Choosing moments to bound the energy of a seven-site cluster with 15 bonds in the attractive Hubbard model

The seven sites have one orbital each, and the 15 bonds are 1–2–…–7, 1–7, 2–5, 2–6, 3–5, 3–6, 3–7, 4–6, 4–7 and 5–7. The Hamiltonian is H = −t Σ hᵢⱼ + U Σ nᵢ↑nᵢ↓, where hᵢⱼ = Σσ (c†ᵢσ cⱼσ + h.c.) hops along a bond. Here t = 1 and U = −6, so energies are in units of t.

E₀ is the lowest energy of this finite lattice model with seven electrons. Which of 10 families of constraints raise a lower bound on it most?

Bounds are rounded outwards (lower ones down, upper ones up), and in the table of candidates, shares between 1.5% and 2% are rounded down. Unless stated otherwise, gaps and percentages come from the printed numbers.

The one-electron levels are −4.541, −0.753, −0.212, 1 (twice), 1.194 and 2.312, so seven free electrons leave an open shell, with one in the two orbitals at 1, at a total of −10.01. With the interaction, the best determinant found gives E₀ ≤ −23.457, and a Lanczos vector of spin 1/2 over 1225 determinants gives E₀ ≤ −24.065. Their difference, 0.608, serves as the correlation energy.

A ground state chosen with total Sᶻ = ½ makes the matrix ⟨A†B⟩ positive semidefinite for A, B in any list of operators, and has ⟨A†(Σnᵢ − 7)⟩ = ⟨A†(Sᶻ − ½)⟩ = 0, so the least ⟨H⟩ under these conditions is a lower bound. The first list has 1, cᵢσ, nᵢ, nᵢ↑nᵢ↓, cᵢ↑cᵢ↓, the spins Sᵢ and their adjoints. Averaging over the six permutations of the sites that preserve H leaves 155 unknown moments, and the bound is −28.012, which up to rounding is the free value plus U for three pairs. No state has the optimal moments found. They make site 7 empty, single and double with probabilities p₀ = 0.464, p₁ = 0.000 and p₂ = 0.536, for which Cauchy–Schwarz limits √(⟨h₁₇⟩² + ⟨h₃₇⟩² + ⟨h₄₇⟩² + ⟨h₅₇⟩² + ⟨h₆₇⟩²) to √(8p₁)(√p₀ + √p₂) = 0.00, yet they have √(1.347² + 0.250² + 1.195² + 0.250² + 0.250²) = 1.85.

At site 2 the equations of motion are
  [c₂↑, H] = −c₁↑ − c₃↑ − c₅↑ − c₆↑ − 6n₂↓c₂↑,
  [n₂↓c₂↑, H] = −6n₂↓c₂↑ − (n₂↓c₁↑ − S⁻₂c₁↓ + c†₁↓c₂↑c₂↓) − (n₂↓c₃↑ − S⁻₂c₃↓ + c†₃↓c₂↑c₂↓) − (n₂↓c₅↑ − S⁻₂c₅↓ + c†₅↓c₂↑c₂↓) − (n₂↓c₆↑ − S⁻₂c₆↓ + c†₆↓c₂↑c₂↓).
They suggest some of these 10 candidates, each taken together with adjoints, spin-rotated images and i ↔ j:
- Hubbard operators: nᵢ↓cᵢ↑ on the 7 sites
- hops: Σσ c†ᵢσ cⱼσ on the 15 bonds
- triplet pairs: cᵢ↑cⱼ↑ on the 15 bonds
- spin-dressed electrons: Sᶻᵢcⱼ↑ + S⁻ᵢcⱼ↓ on the 15 bonds
- pair-dressed holes: c†ⱼ↓cᵢ↑cᵢ↓ on the 15 bonds
- exchange operators: Sᵢ·Sⱼ on the 15 bonds
- distant pair dressings: c†ₖ↓cᵢ↑cᵢ↓ on the 6 pairs i, k two bonds apart
- distant pairs: cᵢσ cₖσ′ on the 6 pairs i, k two bonds apart
- three-site density matrices: ρ ⪰ 0 on the 27 connected triples
- stationarity conditions: ⟨[H, A†B]⟩ = 0, true of any eigenstate, for A and B of the form cᵢ↑ or nᵢ↓cᵢ↑

Each round tries every candidate left. The table gives the share of the remaining gap that it closes, and the best is kept. A row ends when its family is kept. We stop after six rounds. Figures for sets whose bounds aren't printed use unrounded values.

candidate | round 1 | round 2 | round 3 | round 4 | round 5 | round 6
Hubbard operators | 72%
hops | 21% | 0% | 3% | 10% | 11% | 14%
triplet pairs | 0% | 0% | 1.6% | 4% | 7% | 6%
spin-dressed electrons | 36% | 15% | 12% | 17%
pair-dressed holes | 0% | 20% | 27%
exchange operators | 0% | 0% | 0.3% | 0.3% | 1% | 0.5%
distant pair dressings | 0% | 12% | 5% | 10% | 13%
distant pairs | 0% | 0% | 0% | <0.1% | <0.1% | 0.4%
three-site density matrices | 59% | 45%
stationarity conditions | 0% | 5% | 8% | 12% | 10% | 13%

round | added | moments | largest block | seconds for the kept set | E₀ ≥ | gap/correlation energy
1 | Hubbard operators | 219 | 17 | 0.09 | −25.184 | 184%
2 | three-site density matrices | 1704 | 17 | 4.7 | −24.683 | 102%
3 | pair-dressed holes | 1828 | 33 | 6.0 | −24.518 | 75%
4 | spin-dressed electrons | 2118 | 54 | 8.9 | −24.443 | 62%
5 | distant pair dressings | 2406 | 64 | 8.2 | −24.395 | 54%
6 | hops | 2434 | 64 | 8.6 | −24.349 | 47%

The pair-dressed holes work together with the Hubbard operators: they raise the bound by under 0.001 in round 1, but by 0.225 in round 2. Once the Hubbard operators are in, the gain from three-site density matrices falls from 2.325 to 0.501. Leaving one family out of the final set multiplies its gap by 2.8 (Hubbard operators), 1.61 (three-site density matrices), 1.75 (pair-dressed holes), 1.24 (spin-dressed electrons), 1.19 (distant pair dressings) and 1.16 (hops).

Here are some uncertified moments of the optima found, beside the symmetry-averaged trial state's. Spin correlations are left out where the energy needn't fix them yet.

moment | round 1 | round 2 | round 6 | trial state
⟨n₁⟩ | 1.567 | 1.649 | 1.616 | 1.727
⟨n₂⟩ | 1.215 | 1.369 | 1.359 | 1.633
⟨n₃⟩ | 0.737 | 0.630 | 0.654 | 0.356
⟨n₄⟩ | 1.018 | 1.044 | 1.053 | 1.432
⟨n₇⟩ | 0.991 | 1.049 | 1.011 | 1.139
⟨n₁↑n₁↓⟩ | 0.676 | 0.737 | 0.719 | 0.791
⟨n₂↑n₂↓⟩ | 0.466 | 0.559 | 0.552 | 0.710
⟨n₃↑n₃↓⟩ | 0.291 | 0.208 | 0.222 | 0.069
⟨n₄↑n₄↓⟩ | 0.402 | 0.413 | 0.409 | 0.551
⟨n₇↑n₇↓⟩ | 0.370 | 0.397 | 0.375 | 0.414
⟨h₁₂⟩ | 0.735 | 0.592 | 0.593 | 0.346
⟨h₁₇⟩ | 0.829 | 0.762 | 0.751 | 0.746
⟨h₂₃⟩ | 0.592 | 0.601 | 0.565 | 0.579
⟨h₃₄⟩ | 0.525 | 0.480 | 0.480 | 0.536
⟨h₃₅⟩ | 0.533 | 0.579 | 0.553 | 0.635
⟨S₁·S₂⟩ | – | −0.020 | −0.018 | −0.009
⟨S₁·S₇⟩ | – | −0.030 | −0.027 | −0.026
⟨S₂·S₃⟩ | – | −0.014 | −0.015 | −0.021
⟨S₃·S₄⟩ | – | −0.007 | −0.011 | −0.014

The mean occupations per one-electron orbital, each rounded on its own, are:

level | round 1 | round 2 | round 6 | trial state
−4.541 | 1.936 | 1.903 | 1.878 | 1.851
−0.753 | 1.857 | 1.845 | 1.824 | 1.916
−0.212 | 1.520 | 1.659 | 1.602 | 1.741
1.000 | 0.470 | 0.340 | 0.377 | 0.039
1.194 | 0.547 | 0.633 | 0.640 | 1.034
2.312 | 0.201 | 0.279 | 0.302 | 0.380

With the multipliers checked in interval arithmetic, the families kept give −24.349 ≤ E₀ ≤ −24.065. For other values of U, here is the bracket with the first list and Hubbard operators, and the share of it that one more family closes.

U | −8 | −2 | 1 | 2 | 4 | 8 | 16
E₀ ≤ | −29.531 | −14.089 | −8.324 | −6.872 | −4.767 | −2.943 | −1.654
E₀ ≥ | −30.819 | −14.438 | −8.432 | −7.354 | −6.120 | −4.590 | −2.956
hops | 0% | 0% | 0% | 0% | 0% | 0% | 0%
triplet pairs | 0% | 0% | 0% | 0% | 0% | 0% | 0%
spin-dressed electrons | 12% | 33% | 70% | 77% | 73% | 82% | 91%
pair-dressed holes | 20% | 26% | 12% | 10% | 7% | 5% | 5%
exchange operators | 0% | 0% | 0% | 0% | 0% | 0% | 0%
distant pair dressings | 13% | 13% | 9% | 5% | 2% | 1% | 0.2%
distant pairs | 0% | 0% | 0% | 0% | 0% | 0% | 0%
three-site density matrices | 46% | 45% | 30% | 48% | 48% | 57% | 66%
stationarity conditions | 5% | 5% | 1% | 1% | 0.2% | 0.1% | 0.1%